Do 4pσ and 4fδ cross in PO²²⁺?

An electron in ℝ³ has H = −½Δ − 15/r_A − 8/r_B in atomic units, with A and B fixed R apart. In ξ = (r_A+r_B)/R and η = (r_B−r_A)/R, the level 4pσ has axial angular momentum m = 0, 2 nodes in ξ and one node in η, and 4fδ has m = 2, no node in ξ and one node in η (the names are those of the united atom). Are their energies E(R) ever equal?

Bounds are rounded outwards (lower ones down, upper ones up). The column "apart by at least" and the percentage come from the printed bounds.

4pσ starts from charge 23's 4p as −529/32 − (529/4)R². 3sσ and 4pσ never cross, so at large R they end at −25/2 (n = 3 on A) and −225/32 (n = 4 on A), 4pσ with parabolic numbers n₁ = 2, n₂ = 1. There it is about −225/32 − 8/R + 16/(5R²).
4fδ starts from charge 23's 4f as −529/32. 3dδ and 4fδ never cross, so at large R they end at −25/2 (n = 3 on A) and −225/32 (n = 4 on A), 4fδ with parabolic numbers n₁ = 0, n₂ = 1. There it is about −225/32 − 8/R − 16/(5R²).
These series put 4pσ lower at small R and 4fδ lower at large R.

With E = −2p²/R², 2r_Ar_B(H−E) is the sum of X = −∂(ξ²−1)∂ + m²/(ξ²−1) + p²(ξ²−1) − 23Rξ on ξ > 1 and Y = −∂(1−η²)∂ + m²/(1−η²) + p²(1−η²) − 7Rη on |η| < 1. 4pσ pairs X's third eigenvalue α with Y's second β, and 4fδ the lowest with the second. As α + β grows with p and vanishes at the level, a level is above a trial energy exactly when its α + β > 0 there. On Laguerre and Legendre series, X and Y are diagonal plus a sum of squares. Dropping the squares beyond a cut gives exact floors under α and β, and zeroing the coefficients beyond it gives ceilings.
At R = 0.3 and p = 0.87, 4pσ has α ≤ −2.8 and β ≤ 2.7, so α + β ≤ −0.1; 4fδ has α ≥ −12.3 and β ≥ 12.5, so α + β ≥ 0.2. So 4pσ < −2(0.87/0.3)² < 4fδ.
At R = 0.5 and p = 1.4, 4pσ has α ≥ −3.5 and β ≥ 3.7, so α + β ≥ 0.2; 4fδ has α ≤ −13.9 and β ≤ 13.4, so α + β ≤ −0.5. So 4fδ < −2(1.4/0.5)² < 4pσ.
Hence they cross between 0.3 and 0.5. At 0.5, cuts at N Laguerre and L Legendre terms give:
N | L | 4fδ | 4pσ | apart by at least | time
4 | 3 | [−17.9, −16.2] | [−16.0, −15.2] | 0.2 | 5 ms
4 | 5 | [−16.290, −16.287] | [−15.374, −15.362] | 0.913 | 5 ms

Bisecting [0.3, 0.5], with cuts that enclose each level to 1/30 of their difference before rounding:
R | 4pσ | 4fδ | lower | N, L (each the larger of the two levels')
0.4 | [−16.18, −16.17] | [−16.42, −16.41] | 4fδ | 4, 5
0.35 | [−16.60, −16.59] | [−16.46, −16.45] | 4pσ | 4, 5
0.38 | [−16.343, −16.339] | [−16.435, −16.433] | 4fδ | 4, 5
0.36 | [−16.513, −16.510] | [−16.451, −16.450] | 4pσ | 4, 5
0.37 | [−16.425, −16.424] | [−16.443, −16.442] | 4fδ | 4, 6
0.365 | [−16.468, −16.467] | [−16.447, −16.446] | 4pσ | 4, 6
0.368 | [−16.4421, −16.4419] | [−16.4441, −16.4439] | 4fδ | 4, 6
0.366 | [−16.460, −16.459] | [−16.446, −16.445] | 4pσ | 4, 6
0.367 | [−16.4506, −16.4505] | [−16.4449, −16.4448] | 4pσ | 4, 6
A crossing lies in [0.367, 0.368], a range of 0.27%. The product RE falls as R grows, by the virial theorem, so the energy there is between 0.368×(−16.443)/0.367 ≥ −16.488 and 0.367×(−16.45)/0.368 ≤ −16.405, using long cuts for 4pσ's floor at 0.368 and its ceiling at 0.367.

There, uncertified, 4pσ has kinetic energy 13.3, ⟨ξ⟩ = 2.74 and ⟨η⟩ = −0.27 in its eigenfunctions of X and Y, and 4fδ has 16.1, 3.52 and −0.004, so the slopes differ by 2.8/0.367 ≈ 7.6.

Since RE falls, on a stretch [x, y] the difference 4pσ − 4fδ is at least (y × 4pσ's floor at y − x × 4fδ's ceiling at x)/y:
on [0.84, 1], (0.84×15.4 − 1×12.6)/1 ≥ 0.336;
on [0.73, 0.84], (0.73×15.7 − 0.84×13.3)/0.84 ≥ 0.344;
on [0.647, 0.73], (0.647×16 − 0.73×13.9)/0.73 ≥ 0.280;
on [0.588, 0.647], (0.588×16.1 − 0.647×14.4)/0.647 ≥ 0.231;
on [0.544, 0.588], (0.544×16.2 − 0.588×14.8)/0.588 ≥ 0.187;
on [0.511, 0.544], (0.511×16.2 − 0.544×15.1)/0.544 ≥ 0.117;
on [0.5, 0.511], (0.5×16.28 − 0.511×15.29)/0.511 ≥ 0.639.
That excludes a crossing from 0.5 to 1.